Delsarte–Yudin bounds for 25 pure states on ℂP³ with the Yukawa repulsion exp(−2r)/r

N = 25 pure states of a system with 4 levels act as classical particles. Unit vectors x and y have the distance r = √(1 − |⟨x,y⟩|²). The energy E sums exp(−2r)/r over all 300 pairs, and E₀ is its minimum.

Bounds are rounded outwards (lower ones down, upper ones up). Gaps come from the printed bounds.

Write exp(−2r)/r as f(t), with t = |⟨x,y⟩|². The zonal polynomials of ℂP³ are P₁ = (4t − 1)/3, P₂ = (15t² − 10t + 1)/6, P₃ = (56t³ − 63t² + 18t − 1)/10, P₄ = (210t⁴ − 336t³ + 168t² − 28t + 1)/15, … By the addition theorem, each structure factor S_k = 1 + (2/25) Σ_pairs P_k(t) is a sum of squares. For h = Σ c_k P_k,
E = 312.5 c₀ − 12.5 h(1) + Σ_pairs (f − h) + 12.5 Σ_(k≥1) c_k S_k,
so E₀ ≥ 312.5 c₀ − 12.5 h(1) if h ≤ f and c₁, c₂, … ≥ 0.

Where should h touch f? The uniform moments are ⟨t^j⟩ = 1/4, 1/10, 1/20, … If S₁ to S_m vanished, a particle's 24 partners would have Σ t^j = 25⟨t^j⟩ − 1 = 21/4, 3/2, 1/4, … up to j = m. Rule m, the Gauss or Radau quadrature for these sums, puts w partners at each root t of a polynomial. As f's derivatives are nonnegative, its Hermite interpolant there is an h ≤ f. Each has c_k ≥ 0, and proves E₀ ≥ 12.5 Σ w f. The last column is the rule's own 1 + Σ w P_(m+1)(t), which no real configuration can make negative. All entries are calculated from the unrounded t and w.
m | polynomial | t (w) | f(t) | lower bound | S_(m+1)
1 | 32t − 7 | 7/32 (24) | 0.1931 | 57.94 | −0.88
2 | t(7t − 2) | 0 (5.63), 2/7 (18.38) | 0.1353, 0.2183 | 59.647 | 1.0
At m = 3, 9t² + 2t − 1 has a root outside (0, 1). Rule 2 has S₄ = 1.7, S₅ = 0.33, S₆ = 1.3, S₇ = 1.0, S₈ = 0.98, and nothing negative up to k = 14, so by duality those degrees add nothing.

For an explicit h of degree 2, round the nodes to 0, 0.3, 0.3 (doubled where h is tangent). Calculated unrounded and shown to 5 decimals, f's divided differences are
order 0: 0.13534, 0.22425, 0.22425
order 1: 0.29639, 0.42821
order 2: 0.43941
h = 0.13534 + 0.29639t + 0.43941t(t − 0.3)
= 0.13534 + 0.16457t + 0.43941t²
= 0.22042 + 0.34313 P₁ + 0.17576 P₂.
Here f − h = t(t − 0.3)² f⁽³⁾(ξ)/6 ≥ 0, h(1) = 0.73931 and E₀ ≥ 59.63.

The best of 1000 numerical descents has, numerically, 7 kinds of site, with t from 4×10⁻⁵ to 0.377. Its verified energy gives 59.647 ≤ E₀ ≤ 59.804. Random positions average 71.08, so the correlation energy (the amount that the upper bound saves) is 11.28. Relative to the correlation energy, the gap is 17% at degree 1 and 1.4% at 2.

Of the remaining gap of 0.157, Σ (f − h) supplies 93.2% (all shares are uncertified, and from unrounded values). Here the trial's pairs are assigned to the relaxed optimum's nearest shell in t:
r | partners, relaxed | partners, trial | share of gap
0.845 | 18.4 | 17.04 | 50.5%
1.000 | 5.63 | 6.96 | 42.7%
The S_k supply 6.8%. Forbidding P_k at degree 2 adds the last column to the relative gap. A 0 means zero within the solvers' tolerance.
k | c_k | relaxed S_k | trial S_k | share of gap | loss
1 | 0.338 | 0 | 6.0×10⁻⁶ | under 0.1% | 169%
2 | 0.169 | 0 | 0.0050 | 6.8% | 15%

No slack term can exceed the gap, so a ground state has every r ≥ 0.54 (by interval bounds on the last f − h; the trial's least is 0.789) and S₁ ≤ 0.157/(12.5c₁) ≤ 0.038.